4-state Potts model on the three-layer fcc(100) film, with J₁, J₁′, J₁″ and J₂

The infinite three-layer fcc(100) film consists of the integer points (x, y, z) with x + y + z even and z = 0, 2 (type A) or 1 (type B), with metric R² = x² + y² + z². Each site has one of 4 colours s, and H = Σ J δ(sᵢ, sⱼ), counting each pair once, with couplings labelled by symmetry class.

class | R² | example | pairs per site
1 | 2 | (0,0,0) to (1,0,1), A–B | 8/3
1′ | 2 | (0,0,0) to (1,1,0), A–A | 4/3
1″ | 2 | (1,0,1) to (0,1,1), B–B | 2/3
2 | 4 | (0,0,0) to (2,0,0), A–A, Δz = 0 | 4/3

Bound the ground-state energy per site, E₀, for (J₁, J₁′, J₁″, J₂) = (−5, 3, 3, 1), (−12, 12, 3, 2) and (−6, 5, 4, 4).

With spatial averages P = ⟨δ(sᵢ, sⱼ)⟩, the energy per site is E = (8/3)J₁P₁ + (4/3)J₁′P₁′ + (2/3)J₁″P₁″ + (4/3)J₂P₂. An inequality that holds in every state of a small cluster can be averaged over all the cluster's symmetry images. That makes it a linear constraint on these moments in any configuration, periodic or not. Below, a, b, c, … are the values on a cluster's sites, in order, and brackets give the classes of their pairs. Each step adds a constraint that the last optimum violates, and minimizes E again. The steps were picked from a wider search, with the final certificate known.

For (−5, 3, 3, 1), E = −(40/3)P₁ + 4P₁′ + 2P₁″ + (4/3)P₂. Term by term, E ≥ −40/3 at the moments (P₁, P₁′, P₁″, P₂) = (1, 0, 0, 0).
On the equilateral triangle a (0,0,0), b (1,1,0), c (1,0,1) [ac, bc in class 1; ab in 1′], weights 1, 1, −1 give ⟨Σ N²⟩ = 3 − 4P₁ + 2P₁′ ≥ 1, or L₁ = 1 − 2P₁ + P₁′ ≥ 0. Here N is the total weight of the sites of one colour, and 4 integers with a given sum have the least Σ N² when as equal as possible. It was −1 at the last optimum; now linear programming gives E ≥ −28/3 at (1, 1, 0, 0).
On the equilateral triangle a (0,0,0), b (1,0,1), c (0,1,1) [ab, ac in 1; bc in 1″], weights −1, 1, 1 give ⟨Σ N²⟩ = 3 − 4P₁ + 2P₁″ ≥ 1, or L₂ = 1 − 2P₁ + P₁″ ≥ 0. It was −1; now E ≥ −22/3 at (1, 1, 1, 0).
On (0,0,0), (2,0,0), (1,0,1) [ac, bc in 1; ab in 2], weights 1, 1, −1 give ⟨Σ N²⟩ = 3 − 4P₁ + 2P₂ ≥ 1, or L₃ = 1 − 2P₁ + P₂ ≥ 0. It was −1; now E ≥ −20/3 at (1/2, 0, 0, 0).
On the tetrahedron a (0,0,0), b (2,0,0), c (1,1,0), d (1,0,1) [ad, bd, cd in 1; ac, bc in 1′; ab in 2], weights 1, 1, 1, −1 give ⟨Σ N²⟩ = 4 − 6P₁ + 4P₁′ + 2P₂ ≥ 1+1, or L₄ = 1 − 3P₁ + 2P₁′ + P₂ ≥ 0. It was −1/2; now E ≥ −58/9 at (2/3, 1/3, 1/3, 1/3).
On a (1,−1,0), b (0,0,0), c (2,0,0), d (1,1,0), e (1,0,1) [ae, be, ce, de in 1; ab, ac, bd, cd in 1′; ad, bc in 2], weights 1, 1, 1, 1, −2 give ⟨Σ N²⟩ = 8 − 16P₁ + 8P₁′ + 4P₂ ≥ 1+1, or L₅ = 3 − 8P₁ + 4P₁′ + 2P₂ ≥ 0. It was −1/3; now E ≥ −19/3 at (3/4, 1/2, 1/2, 1/2).
The certificate is E + 19/3 = (8/3)L₁ + 2L₂ + (2/3)L₃ + (1/3)L₅, in which no term is negative. From above, a search of periodic cells suggests colour 1 where y ≡ 0, 1 mod 4; otherwise colour 2 (12-site cell). Per cell 24 of 32, 8 of 16, 4 of 8 and 8 of 16 pairs are alike, which matches the optimum, so E₀ = −19/3.
Relative to the ordering energy (a uniformly random configuration’s energy minus this one’s), −3/2 + 19/3 = 29/6, the gap went 145%, 62%, 21%, 6.9%, 2.3%, 0, and dropping one constraint reopens it to 14% (L₁), 34% (L₂), 6.9% (L₃) or 2.3% (L₅). For general couplings the multipliers are (−8J₁ − 4J₁′ − 4J₁″ − 8J₂)/3 on L₁, 2J₁″/3 on L₂, (−4J₁ − 4J₁′ − 2J₁″)/3 on L₃ and (2J₁ + 2J₁′ + J₁″ + 2J₂)/3 on L₅. Varying J₁″ alone, the proof holds for 2 ≤ J₁″ ≤ 4. Below 2 the structure is beaten by colour 1 everywhere, with moments (1, 1, 1, 1). Above 4 it is beaten by colour 1 where y ≡ 0 mod 3; colour 2 for 1; otherwise colour 3 (9-site cell), with moments (1/2, 0, 0, 1/2).

For (−12, 12, 3, 2), E = −32P₁ + 16P₁′ + 2P₁″ + (8/3)P₂. With L₁ to L₅, E ≥ −44/3 at (1/2, 0, 0, 1/2).
The certificate is E + 44/3 = (26/3)L₁ + 2L₂ + (4/3)L₅ + 2P₁′. Take colour 1 where y ≡ 0 mod 3; colour 2 for 1; otherwise colour 3 (9-site cell). Per cell 12 of 24, 0 of 12, 0 of 6 and 6 of 12 pairs are alike, which matches the optimum, so E₀ = −44/3.
Relative to the ordering energy, −17/6 + 44/3 = 71/6, dropping one constraint reopens the gap to 18% (L₁). Dropping just L₂ or L₅ costs nothing. As P₁″ = −L₁ + L₂ + P₁′, and P₁″ ≥ 0 always, any configuration within ε of E₀ has 0 ≤ P₁″ ≤ (1/2)ε.

For (−6, 5, 4, 4), E = −16P₁ + (20/3)P₁′ + (8/3)P₁″ + (16/3)P₂. With L₁ to L₅, E ≥ −19/3 at (1/2, 1/4, 0, 0).
On a (0,0,0), b (2,0,0), c (1,1,0), d (1,0,1), e (0,1,1), with [ab] for δ(a, b), add these lines, whose means follow the arrows:
  −([ae] + [ce]) − 2([ad] + [bd] + [cd]) → −8P₁
  2[bc] + [ac] → 3P₁′
  2[de] → 2P₁″
  2[ab] → 2P₂
Over 4⁵ states the least sum is −3, so L₆ = 3 − 8P₁ + 3P₁′ + 2P₁″ + 2P₂ ≥ 0. It was −1/4; now E ≥ −6 at (1/2, 1/4, 1/8, 0).
On a (0,0,0), b (2,0,0), c (1,1,0), d (0,2,0), e (2,2,0), f (1,0,1), g (0,1,1), k (2,1,1), l (1,2,1), add:
  −([af] + [ag] + [bf] + [bk] + [dg] + [dl] + [ek] + [el]) − 2([cf] + [cg] + [ck] + [cl]) → −16P₁
  [ac] + [bc] + [cd] + [ce] → 4P₁′
  [fg] + [fk] + [gl] + [kl] → 4P₁″
  [ab] + [ad] + [be] + [de] → 4P₂
Over 4⁹ states the least sum is −6, so L₇ = 3 − 8P₁ + 2P₁′ + 2P₁″ + 2P₂ ≥ 0. It was −1/4; now E ≥ −86/15 at (2/5, 1/10, 0, 0).
On the sites of L₅, weights 1, 1, 1, 1, −1 give ⟨Σ N²⟩ = 5 − 8P₁ + 8P₁′ + 4P₂ ≥ 1+1+1, or L₈ = 1 − 4P₁ + 4P₁′ + 2P₂ ≥ 0. It was −1/5; now E ≥ −17/3 at (1/2, 1/4, 1/4, 0).
The certificate is E + 17/3 = (1/3)L₅ + (4/3)L₇ + (2/3)L₈ + (2/3)P₂. Take colour 1 at (0,0,0), (1,3,0), (1,0,1), (0,3,1), (0,0,2), (1,3,2); colour 2 at (1,1,0), (2,2,0), (2,1,1), (1,2,1), (1,1,2), (2,2,2); colour 3 at (2,0,0), (3,3,0), (3,0,1), (2,3,1), (2,0,2), (3,3,2); otherwise colour 4, with periods (4,0,0), (0,4,0) (24-site cell). Per cell 32 of 64, 8 of 32, 4 of 16 and 0 of 32 pairs are alike, which matches the optimum, so E₀ = −17/3.
Relative to the ordering energy, −1/3 + 17/3 = 16/3, the gap went 13%, 6.3%, 1.3%, 0, and dropping one constraint reopens it to 6.3% (L₇) or 1.3% (L₈). Dropping just L₅ costs nothing. The simpler choice of colour 1 where y ≡ 0 mod 3; colour 2 for 1; otherwise colour 3 (9-site cell) has moments (1/2, 0, 0, 1/2), so the certificate's nonzero term is P₂ = 1/2, and it lies (2/3)·(1/2) = 1/3 above the lower bound.

The searches whose results were kept took 0.3 s.